Density-matrix conditions for a 12-site piece of the triangular lattice in the Hubbard model

The sites, with one orbital each, lie on a triangular grid:

               1
     2   3   4   5
   6   7       8   9  10
11                  12

The 17 nearest-neighbour bonds are 2–3–4–5, 6–7, 8–9–10, 1–4, 1–5, 2–6, 2–7, 3–7, 4–8, 5–8, 5–9, 6–11, 9–12 and 10–12. The Hamiltonian is H = −t Σ hᵢⱼ + U Σ nᵢ↑nᵢ↓, where hᵢⱼ = Σσ (c†ᵢσ cⱼσ + h.c.) hops along a bond. Here t = 1 and U = 8, so energies are in units of t.

We bound E₀, the lowest energy of this finite lattice model with six electrons and any spin, by minimizing ⟨H⟩ under conditions that every two-electron density matrix obeys. The dual solutions are verified in interval arithmetic.

Bounds are rounded outwards (lower ones down, upper ones up). Gaps, gains and their percentages come from the printed numbers, and those marked ≤ are rounded up.

The one-electron levels are −3.196, −2.639, −1.809, −0.775, −0.195, 0.232, 1 (three times), 1.529, 1.712 and 2.142, so six free electrons close a shell below a gap of 1.034. The best determinant found, which breaks spin symmetry with |n↑ − n↓| up to 0.64, gives E₀ ≤ −9.806 and a Lanczos vector of spin 0 over 48,400 determinants gives E₀ ≤ −11.990, a correlation energy of 2.184.

Averaged over spin rotations and the four permutations of the sites that preserve H, the one- and two-electron density matrices have 2967 distinct entries, which fix ⟨H⟩ and are tied by ⟨Σnᵢ⟩ = 6 and ⟨c†c(Σnᵢ − 6)⟩ = 0. Condition D asks for ⟨A†A⟩ ≥ 0 for every combination A of products cc, which gives blocks of 78 singlet and 66 triplet pairs. Alone, it lets all 15 electron pairs take the ground state of two electrons with the one-body terms divided by 5. That energy is at least −1.1774 for a singlet and −1.1671 for a triplet, so E₀ ≥ 15×(−1.1774) = −17.6610. This puts 4.56 electrons in one orbital.

Q does the same for c†c†, and G for c†c less a constant, with 144 charge and 144 spin operators. T1 and T2 ask for ⟨A†A + AA†⟩ ≥ 0 with A made of ccc or of c†cc, in which three-electron terms cancel. Here their terms lie on at most two sites or on one of the 24 connected triples. Symmetry splits the blocks further.

conditions | largest block | seconds | E₀ ≥ | gap/correlation energy
DQ | 57 | 9.7 | −13.918 | 88%
DG | 102 | 16 | −12.320 | 15%
DQG | 102 | 17 | −12.230 | 11%
DQG + T1 | 127 | 21 | −12.211 | 10%
DQG + T2 terms within a bond | 102 | 18 | −12.226 | 11%
DQG + T2 terms on any two sites | 286 | 26 | −12.174 | 8.4%
DQG + T1 + T2 | 391 | 31 | −12.082 | 4.2%

The optima found violate the missing conditions by these lowest eigenvalues, for A with a unit vector of coefficients over distinct products of spin orbitals.

optimum | Q (singlet, triplet) | G (charge, spin) | T1 (spin ½, 3/2) | T2 (spin ½, 3/2)
D | −1.9, −1.9 | −4.7, −9.1 | −1.5, −0.87 | −4.4, −4.4
DQ | imposed | −0.12, −0.28 | −0.043, −0.015 | −0.26, −0.26
DG | −0.076, ≥ 0 | imposed | −0.053, ≥ 0 | −0.038, −0.0087
DQG | imposed | imposed | −0.011, ≥ 0 | −0.018, −0.0069
DQG + T1 | imposed | imposed | imposed | −0.016, −0.0071

A most violated T2 operator at the DQG optimum has 3%, 63% and 34% of its weight on one, two and three sites. Of the 0.148 that T1 and T2 gain together, T1 alone brings 13% and T2 within bonds 3%. Taking one block out of DQG lowers its unrounded bound by 4.469 for D's singlets, 0.581 for G's spin block, 0.089 for Q's singlets, 0.043 for G's charge block and 0.023 for D's triplets, and by under 0.001 for Q's triplets. Some of the uncertified optimal moments compare with the symmetry-averaged trial state's as follows.

moment | DQ | DQG | all five | trial state
⟨n₁⟩ | 0.422 | 0.443 | 0.439 | 0.446
⟨n₂⟩ | 0.549 | 0.513 | 0.510 | 0.506
⟨n₃⟩ | 0.450 | 0.487 | 0.464 | 0.437
⟨n₄⟩ | 0.582 | 0.559 | 0.561 | 0.568
⟨n₅⟩ | 0.561 | 0.537 | 0.536 | 0.539
⟨n₁↑n₁↓⟩ | 0.001 | 0.005 | 0.006 | 0.008
⟨n₂↑n₂↓⟩ | 0.003 | 0.014 | 0.016 | 0.016
⟨n₃↑n₃↓⟩ | 0.001 | 0.007 | 0.009 | 0.009
⟨n₄↑n₄↓⟩ | 0.005 | 0.019 | 0.022 | 0.023
⟨n₅↑n₅↓⟩ | 0.004 | 0.018 | 0.021 | 0.022
⟨h₁₄⟩ | 0.898 | 0.841 | 0.846 | 0.866
⟨h₁₅⟩ | 0.802 | 0.771 | 0.775 | 0.786
⟨h₂₃⟩ | 0.832 | 0.782 | 0.777 | 0.765
⟨h₂₆⟩ | 0.947 | 0.835 | 0.841 | 0.862
⟨h₂₇⟩ | 0.995 | 0.909 | 0.910 | 0.905
⟨S₁·S₄⟩ | −0.162 | −0.105 | −0.109 | −0.118
⟨S₁·S₅⟩ | −0.118 | −0.075 | −0.074 | −0.078
⟨S₂·S₃⟩ | −0.125 | −0.086 | −0.081 | −0.076
⟨S₂·S₆⟩ | −0.202 | −0.117 | −0.117 | −0.119
natural occupation 2 | 1.948 | 1.841 | 1.839 | 1.834
natural occupation 3 | 1.756 | 1.626 | 1.691 | 1.769
natural occupation 4 | 0.052 | 0.171 | 0.146 | 0.111
natural occupation 5 | 0.052 | 0.108 | 0.095 | 0.100

As the electron number N varies, the first three rungs give these lower bounds.

N | best determinant | trial spin | E₀ ≤ | DQ | DG | DQG | last gap/correlation energy
2 | −5.84128 | 0 | −5.97410 | −5.97411 | −5.97411 | −5.97411 | ≤0.01%
3 | −7.848 | 1/2 | −8.321 | −8.518 | −8.344 | −8.334 | 2.7%
4 | −8.965 | 0 | −10.099 | −10.778 | −10.177 | −10.152 | 4.7%
5 | −9.824 | 1/2 | −11.359 | −12.521 | −11.522 | −11.475 | 7.6%
6 | −9.806 | 0 | −11.990 | −13.918 | −12.320 | −12.230 | 11%
7 | −9.549 | 1/2 | −12.188 | −14.693 | −12.686 | −12.544 | 13%
8 | −8.843 | 0 | −11.505 | −14.950 | −12.581 | −12.354 | 32%